Three qubits on a chain with XX coupling, and two modes with anisotropic and bond coupling

With Pauli matrices X, Y, Z and untruncated oscillators a and b, in units of a's quantum,
H = 1.5(Z₁ + Z₂ + Z₃) + 0.5(X₁X₂ + X₂X₃) + a†a + 0.5b†b + [(0.5(X₁ − X₃) + 0.25i(Y₁ − Y₃))a† + h.c.] + 0.6(X₁X₂ − X₂X₃)(b + b†).
Bound the ground energy E from below, by sums of squares and by constraints on the ground state's moments.

Bounds are rounded outwards (lower ones down, upper ones up). Gaps and percentages come from the printed numbers, unless stated otherwise.

H is real and commutes with Z₁Z₂Z₃(−1)^(a†a) and the relabelling (3 → 1, 1 → 3, a → −a, b → −b). A Ritz state with up to 22 quanta gives E ≤ −5.1149239, which is S ≈ 0.532 below the uncoupled level at −4.583. Dropping the squares A†A with A = 0.5(X₁ − X₃) + 0.25i(Y₁ − Y₃) + a and 0.5A†A with A = 1.2(X₁X₂ − X₂X₃) + b leaves −2.065 + 1.75(Z₁ + Z₃) + 1.5Z₂ + 0.5(X₁X₂ + X₂X₃) + 1.94X₁X₃ + 0.125Y₁Y₃, so E ≥ −7.5378, a gap of 4.6 S.

Any other squares A†A may be dropped too, if what remains acts on the qubits alone. Letting A combine a, a†, b, b† and qubit operators of the same symmetry gives −5.3775, closing 89% of that gap. Further terms in A, the best pair first, with the runners-up in brackets:
X₂b and X₂b†: −5.2632, 94% closed (in their place, the pair with X₂a would reach about −5.2632 and that with X₁X₃a −5.3330).
X₁X₃a and X₁X₃a†: −5.2092, 96% closed (in their place, the pair with iY₂b would reach about −5.2219 and that with Z₂b −5.2240).
iY₂b and iY₂b†: −5.1807, 97% closed (in their place, the pair with iX₁Y₂X₃b would reach about −5.1865 and that with Z₂b −5.1877).
X₁X₂X₃b and X₁X₂X₃b†: −5.1704, 98% closed (in their place, the pair with Y₁Z₂Y₃a would reach about −5.1749 and that with iX₁Y₂X₃b −5.1750).
Y₁Z₂Y₃a and Y₁Z₂Y₃a†: −5.1579, 98% closed (in their place, the pair with Z₁Z₂Z₃a would reach about −5.1602 and that with Y₁X₂Y₃b −5.1669).

Pruned and rounded, such a certificate is H = R + Σ Qᵢⱼvᵢ†vⱼ, with Q positive semidefinite and given by its lower triangle:
v = (X₁ − X₃, i(Y₁ − Y₃), X₁Z₂ − Z₂X₃, i(Y₁Z₂ − Z₂Y₃), i(Y₁Z₃ − Z₁Y₃), X₁Z₂Z₃ − Z₁Z₂X₃, a, a†, X₂b, X₂b†),
Q = [0.989; −0.498, 0.265; 0.159, −0.087, 0.05; 0.1, −0.05, −0.019, 0.076; −0.061, 0.029, −0.006, −0.012, 0.006; −0.14, 0.085, −0.014, −0.039, 0.009, 0.051; 0.107, 0.04, −0.051, 0.076, −0.026, 0.081, 0.811; 0.393, −0.21, 0.051, 0.076, −0.026, −0.081, 0, 0.189; 0.328, −0.165, 0.068, −0.025, −0.014, −0.051, −0.136, 0.089, 0.315; 0.272, −0.165, 0.068, 0.025, −0.014, −0.051, −0.089, 0.136, 0, 0.185].
Expanding reproduces H's terms with oscillators, for example:
X₁a: 0.107 + 0.393 = 0.5
iY₁a: −0.04 − 0.21 = −0.25
X₁X₂b: 0.328 + 0.272 = 0.6
a†a: 0.811 + 0.189 = 1
b†b: 0.315 + 0.185 = 0.5
X₁Z₂a: −0.051 + 0.051 = 0
iY₁Z₂a: −0.076 + 0.076 = 0
iY₁Z₃a: 0.026 − 0.026 = 0
iX₁Y₂b: 0.068 − 0.068 = 0
iY₁X₂b: 0.165 − 0.165 = 0
What remains is R = −3.248 + 0.436(Z₁ + Z₃) + 1.064Z₂ + 0.5(X₁X₂ + X₂X₃) + 0.348(Z₁Z₂ + Z₂Z₃) + 1.934X₁X₃ + 0.54Y₁Y₃ − 0.4Z₁Z₃ + 0.976X₁Z₂X₃ − 0.224Y₁Z₂Y₃ + 0.316Z₁Z₂Z₃, whose lowest eigenvalue gives E ≥ −5.326. This short version closes 91% of the first gap.

Allowing every A that is linear in the oscillators is the same as minimizing ⟨H⟩ over moments of degree 2 with all ⟨A†A⟩ ≥ 0, and gives −5.1299. An eigenstate also has ⟨[H, O]⟩ = 0, which that optimum violates. Of the most violated cases, these four gain most, with shares from unrounded bounds:
[H, X₂ab] = −0.6(X₁a − X₃a) − 0.5(X₁X₂b − X₂X₃b) − 0.25i(Y₁X₂b − X₂Y₃b) − 1.5X₂ab + 3iY₂ab has the mean −0.15. Imposed alone, it closes 16% of what is left.
[H, X₂b†a] = 0.6(X₁a − X₃a) − 0.5(X₁X₂b† − X₂X₃b†) − 0.25i(Y₁X₂b† − X₂Y₃b†) − 0.5X₂b†a + 3iY₂b†a has the mean −0.083. Imposed alone, it closes 11% of what is left.
[H, X₁a] = −0.5 + 0.25Z₁ + 0.5X₁X₃ + 0.25iX₁Y₃ − X₁a + 3iY₁a − 0.5(Z₁a² − Z₁a†a) has the mean 0.041. Imposed alone, it closes 6.8% of what is left.
[H, X₁Z₂a] = −0.5Z₂ + 0.25Z₁Z₂ + 0.5X₁Z₂X₃ + 0.25iX₁Z₂Y₃ − iY₂a − X₁Z₂a + 3iY₁Z₂a − iX₁Y₂X₃a − 1.2i(Y₂ab + Y₂b†a) − 0.5(Z₁Z₂a² − Z₁Z₂a†a) + 1.2i(X₁Y₂X₃ab + X₁Y₂X₃b†a) has the mean 0.047. Imposed alone, it closes 2.6% of what is left.
A ground state has ⟨O†[H, O]⟩ ≥ 0 as well, since O cannot lower its energy. The cases that limit the fourth moments are
O = a²: ⟨X₁a†²a − X₃a†²a + 0.5i(Y₁a†²a − Y₃a†²a) + 2a†²a²⟩ ≤ 0.
O = ab: ⟨0.5(X₁a†b†b − X₃a†b†b) + 0.25i(Y₁a†b†b − Y₃a†b†b) + 0.6(X₁X₂a†b†a − X₂X₃a†b†a) + 1.5a†b†ab⟩ ≤ 0.
O = b²: ⟨1.2(X₁X₂b†²b − X₂X₃b†²b) + b†²b²⟩ ≤ 0.

In the table O runs over the products whose commutator fits the degree, and ⟨Oᵢ†[H, Oⱼ]⟩ is a positive matrix.
constraints | moments | lower bound | gap/S | time
degree 2: squares | 145 | −5.1299 | 0.028 | 50 ms
and [H, O] | 145 | −5.1205 | 0.010 | 70 ms
and O†[H, O] | 145 | −5.1205 | 0.010 | 0.2 s
degree 4: squares alone | 627 | −5.1299 | 0.028 | 2 s
and O†[H, O] for O = a², ab, b² | 627 | −5.1167 | 0.0033 | 2 s
and [H, O] | 627 | −5.11546 | 0.0010 | 2 s
and O†[H, O] | 627 | −5.1149254 | 2.8e-6 | 30 s
Squares of degree 4 alone gain nothing, as their quartic terms cannot cancel. The solver's residuals are bounded with the ground state's ‖aᵏψ‖ ≤ 1.5ᵏ and ‖bᵏψ‖ ≤ 2.4ᵏ, which follow from taking those powers for O. Maximizing ⟨H⟩ under the last row's constraints gives E ≤ −5.1085 with no trial state.

With ⟨H⟩ held below the Ritz bound, the sixth row encloses these moments of the equal mixture of ground states:
moment | first row's optimum (uncertified) | proved
⟨Z₁⟩ | −0.735 | [−0.77, −0.75]
⟨Z₂⟩ | −0.728 | [−0.77, −0.74]
⟨X₁X₂⟩ | −0.086 | [−0.094, −0.089]
⟨X₁a⟩ | −0.431 | [−0.39, −0.36]
⟨iY₁a⟩ | 0.142 | [0.142, 0.146]
⟨X₁X₂b⟩ | −0.730 | [−0.67, −0.60]
⟨a²⟩ | 0.360 | [0.29, 0.32]
⟨a†a⟩ | 0.300 | [0.22, 0.24]
⟨b†b⟩ | 1.417 | [1.11, 1.27]